Temple and Lehmann bounds for the Hellmann pseudopotential in the s wave

In the continuum in three dimensions, H = −½∇² + V(r) in atomic units, with V(r) = −1/r + 0.5e^(−0.5r)/r. Bound the lowest level E with ℓ = 0, using N-term polynomials in r times r e^(−0.6r) or in r² times r e^(−0.1r²) as reduced radial functions. Errors are relative to the binding energy.

Bounds are rounded outwards (lower ones down, upper ones up), and Temple's parameter ρ is rounded down. Errors and the gap come from the printed numbers.

Temple's bound, E ≥ ⟨H⟩ − σ²/(ρ − ⟨H⟩) with σ² = ⟨H²⟩ − ⟨H⟩², follows from (H − E)(H − ρ) ≥ 0. It needs a ρ above ⟨H⟩ and no higher than the rest of this sector's spectrum. Interval arithmetic shows V ≥ −0.0229 − 0.845/r. That Coulomb potential, a constant plus ½[−b/r] with b = 1.69, adds ½[−b²/(2n + 2)²] to that constant for n nodes. It therefore has its second level at −0.0229 + ½[−(1.69/4)²] ≈ −0.1122, so take ρ = −0.113. For reference, node counting gives −0.271213699 < E < −0.271213697. The tables give the N-term Ritz upper bound, that state's variance and Temple bound, and Lehmann's lower bound. Brackets give errors from the middle of the node count's interval.

For u = r e^(−0.6r), Hu/u = −0.4/r − 0.18 + 0.5e^(−0.5r)/r. ⟨1/r⟩ = 3/5 = 0.6 and ⟨e^(−0.5r)/r⟩ = 432/1445 ≈ 0.298962, so ⟨H⟩ ≈ −0.270519. The square is 0.16/r² + 0.144/r + 0.0324 − 0.4e^(−0.5r)/r² − 0.18e^(−0.5r)/r + 0.25e^(−r)/r², so ⟨H²⟩ ≈ 0.11520000 + 0.08640000 + 0.03240000 − 0.20329412 − 0.05381315 + 0.09818182 ≈ 0.07507455 and σ² ≈ 0.0018940. Temple subtracts 0.0018940/0.15752 ≈ 0.01202.
With u normalized and ru added, the matrices of 1, H and H² are S ≈ [[1, 2.5], [2.5, 8.33333]], H ≈ [[−0.270519, −0.67414], [−0.67414, −1.68966]] and G ≈ [[0.0750746, 0.162305], [0.162305, 0.67023]]. From the unrounded entries, Ritz's equation is λ² + 0.2751763λ + 0.001257646 ≈ 0. Lehmann's bound, the best Temple bound in the span, is the root below ρ of det(G − ρH − λ(H − ρS)), here λ² − 1.162221λ − 0.3912885 ≈ 0.
N | Ritz | its σ² | its Temple bound | Lehmann
1 | −0.27051 (0.26%) | 0.00189 | −0.283 (4.3%) | −0.283 (4.3%)
2 | −0.27052 (0.26%) | 0.00209 | −0.284 (4.7%) | −0.2727 (0.55%)
3 | −0.271123 (0.033%) | 0.000295 | −0.2730 (0.66%) | −0.27144 (0.083%)
4 | −0.2712088 (0.0018%) | 0.0000142 | −0.271299 (0.031%) | −0.2712237 (0.0037%)
6 | −0.271213681 (6.3×10⁻⁶%) | 3.05×10⁻⁷ | −0.2712157 (0.00074%) | −0.27121403 (0.00012%)
At N = 6 (90 ms), the Ritz state's innermost 1% of probability carries 90% of σ², and its outermost 1% carries under 1%. The node count's ρ = −0.094 would take Lehmann's bound to −0.27121398 (0.00010%).

For u = r e^(−0.1r²), Hu/u = −1/r + 0.3 − 0.02r² + 0.5e^(−0.5r)/r. ⟨1/r⟩ = 0.4√5/√π ≈ 0.5046265, ⟨r²⟩ = 7.5 and ⟨e^(−0.5r)/r⟩ ≈ 0.2113063, so ⟨H⟩ ≈ −0.248973. The square is 1/r² − 0.6/r + 0.09 + 0.04r − 0.012r² + 0.0004r⁴ − e^(−0.5r)/r² + 0.3e^(−0.5r)/r − 0.02r e^(−0.5r) + 0.25e^(−r)/r², so ⟨H²⟩ ≈ 0.400000 − 0.302776 + 0.090000 + 0.100925 − 0.090000 + 0.037500 − 0.234656 + 0.063392 − 0.013068 + 0.039736 ≈ 0.091053 and σ² ≈ 0.02907. Temple subtracts 0.02907/0.1360 ≈ 0.2138.
Adding r²u gives S ≈ [[1, 7.5], [7.5, 93.75]], H ≈ [[−0.248973, −1.82143], [−1.82143, −12.6531]] and G ≈ [[0.0910534, 0.535154], [0.535154, 4.68764]]. From the unrounded entries, Ritz's equation is λ² + 0.231277λ − 0.00446214 ≈ 0. Lehmann's is λ² + 0.103125λ − 0.144379 ≈ 0.
N | Ritz | its σ² | its Temple bound | Lehmann
1 | −0.2489 (8.2%) | 0.02907 | −0.463 (71%) | −0.463 (71%)
2 | −0.249 (8.2%) | 0.0303 | −0.472 (74%) | −0.436 (61%)
3 | −0.2614 (3.6%) | 0.0280 | −0.451 (66%) | −0.381 (40%)
4 | −0.2625 (3.2%) | 0.0288 | −0.456 (68%) | −0.374 (38%)
6 | −0.2660 (1.9%) | 0.0278 | −0.448 (65%) | −0.352 (30%)
8 | −0.2676 (1.3%) | 0.0267 | −0.441 (63%) | −0.341 (26%)
At N = 8 (2.1 s), the Ritz state's innermost 1% of probability carries 81% of σ², and its outermost 1% carries 1%.

With ρ = −0.113, the tables give at best −0.27121403 ≤ E ≤ −0.271213681, a gap of 0.00013%.